The magnetization curve of the spin-½ XX chain

Each site n ∈ ℤ has a spin Sₙ of length ½ (ħ = 1), and

H = H₀ − h Sᶻ_total, with H₀ = Σₙ [SˣₙSˣₙ₊₁ + SʸₙSʸₙ₊₁].

Bound M, the ground state's Sᶻ per site, for h ≥ 0.

Bounds on energies, M and h are rounded outwards (lower ones down, upper ones up). Widths come from the printed bounds.

Let e(h) be the ground-state energy per site. At h = 0.6, the translates of

K = 0.17 (Sˣ₁Sˣ₂ + Sʸ₁Sʸ₂) + 0.33 (Sˣ₂Sˣ₃ + Sʸ₂Sʸ₃) + 0.33 (Sˣ₃Sˣ₄ + Sʸ₃Sʸ₄) + 0.17 (Sˣ₄Sˣ₅ + Sʸ₄Sʸ₅) − 0.05 Sᶻ₁ − 0.15 Sᶻ₂ − 0.2 Sᶻ₃ − 0.15 Sᶻ₄ − 0.05 Sᶻ₅

add up to H. The lowest sectors of K begin at −0.317 for total Sᶻ = −½ (10 states), −0.388 for ½ (10), −0.390 for 3/2 (5) and −0.3 for 5/2 (1). So e(0.6) ≥ −0.390.

Below, L ≤ e comes in the same way from clusters of up to eleven spins, with optimized weights. These are separate certificates, which are not printed, and L(0.6) = −0.38061 improves on the bound from K. A matrix-product state with ⟨H₀⟩ ≤ ε and magnetization m (both rounded safely) gives e ≤ U = ε − hm, rounded up. Reversing all spins shows that M ≥ 0 for h > 0. A ground state at h is a trial state at h′, so (h′ − h)M ≤ U(h) − L(h′), and the best h′ on each side gives the last column. A cluster certificate proves M = 0.5 for h > 1.001.

h | ε | m | U | L | proved M
0 | −0.3183 | 0 | −0.3183 | −0.322 | within ±0.052
0.1 | −0.3167 | 0.0318 | −0.3198 | −0.32401 | 0 to 0.083
0.2 | −0.3118 | 0.0641 | −0.3246 | −0.3287 | 0.01 to 0.12
0.3 | −0.3036 | 0.0969 | −0.3326 | −0.3363 | 0.04 to 0.15
0.4 | −0.2917 | 0.1309 | −0.344 | −0.3481 | 0.07 to 0.19
0.5 | −0.2756 | 0.1666 | −0.3589 | −0.3623 | 0.11 to 0.22
0.6 | −0.2546 | 0.2048 | −0.3774 | −0.38061 | 0.15 to 0.26
0.7 | −0.2273 | 0.2468 | −0.4 | −0.403 | 0.193 to 0.294
0.8 | −0.1909 | 0.2951 | −0.4269 | −0.42931 | 0.23 to 0.35
0.9 | −0.1387 | 0.3564 | −0.4594 | −0.461 | 0.30 to 0.41
1 | 0.00001 | 0.5 | −0.49999 | −0.50001 | 0.38 to 0.5
1.1 | 0 | 0.5 | −0.55 | −0.55 | 0.5

The trial magnetization rises at every step of this grid until it saturates.

At h = 0.5, the rows 0.3 and 0.6 give (−0.3363 + 0.3589)/0.2 ≤ M ≤ (−0.3589 + 0.38061)/0.1. That interval depends on the cluster as follows. The row S₁…S₅ beats the −0.390 of K on the same cluster, because K has simple weights in place of the optimal ones.

cluster | L(0.3) | L(0.6) | M(0.5) | width, as a part of saturation | time
S₁S₂ | −0.50001 | −0.50001 | 0 to 0.5 | 100% | 0.02 s
S₁S₂S₃ | −0.384 | −0.434 | 0 to 0.5 | 100% | 0.03 s
S₁…S₄ | −0.356 | −0.40001 | 0.01 to 0.42 | 82% | 0.05 s
S₁…S₅ | −0.354 | −0.389 | 0.02 to 0.31 | 58% | 0.06 s
S₁…S₆ | −0.344 | −0.389 | 0.07 to 0.31 | 48% | 0.08 s
S₁…S₇ | −0.3425 | −0.386 | 0.08 to 0.28 | 40% | 0.09 s
S₁…S₈ | −0.3397 | −0.3827 | 0.09 to 0.24 | 30% | 0.3 s
S₁…S₉ | −0.338 | −0.3819 | 0.10 to 0.23 | 26% | 0.6 s
S₁…S₁₀ | −0.3378 | −0.3819 | 0.10 to 0.23 | 26% | 1 s
up to 11 spins | −0.3363 | −0.38061 | 0.11 to 0.22 | 22% | 3 s

The rounded table can't prove an exactly flat plateau, but it limits how wide one can be. A state of magnetization M has ⟨H₀⟩ ≥ L + hM for every row of the first table. To be a ground state it must lie at or below every trial energy, which is possible only between the fields listed here for chosen values of M.

M | ⟨H₀⟩ ≥ | lowest h | highest h
0 | −0.322 | 0 | (−0.3118 + 0.322)/0.0641 ≤ 0.16
1/6 | −0.27897 | (−0.27897 + 0.2917)/(1/6 − 0.1309) ≥ 0.35 | (−0.2546 + 0.27897)/(0.2048 − 1/6) ≤ 0.64
1/4 | −0.228 | (−0.228 + 0.2546)/(0.25 − 0.2048) ≥ 0.58 | (−0.1909 + 0.228)/(0.2951 − 0.25) ≤ 0.83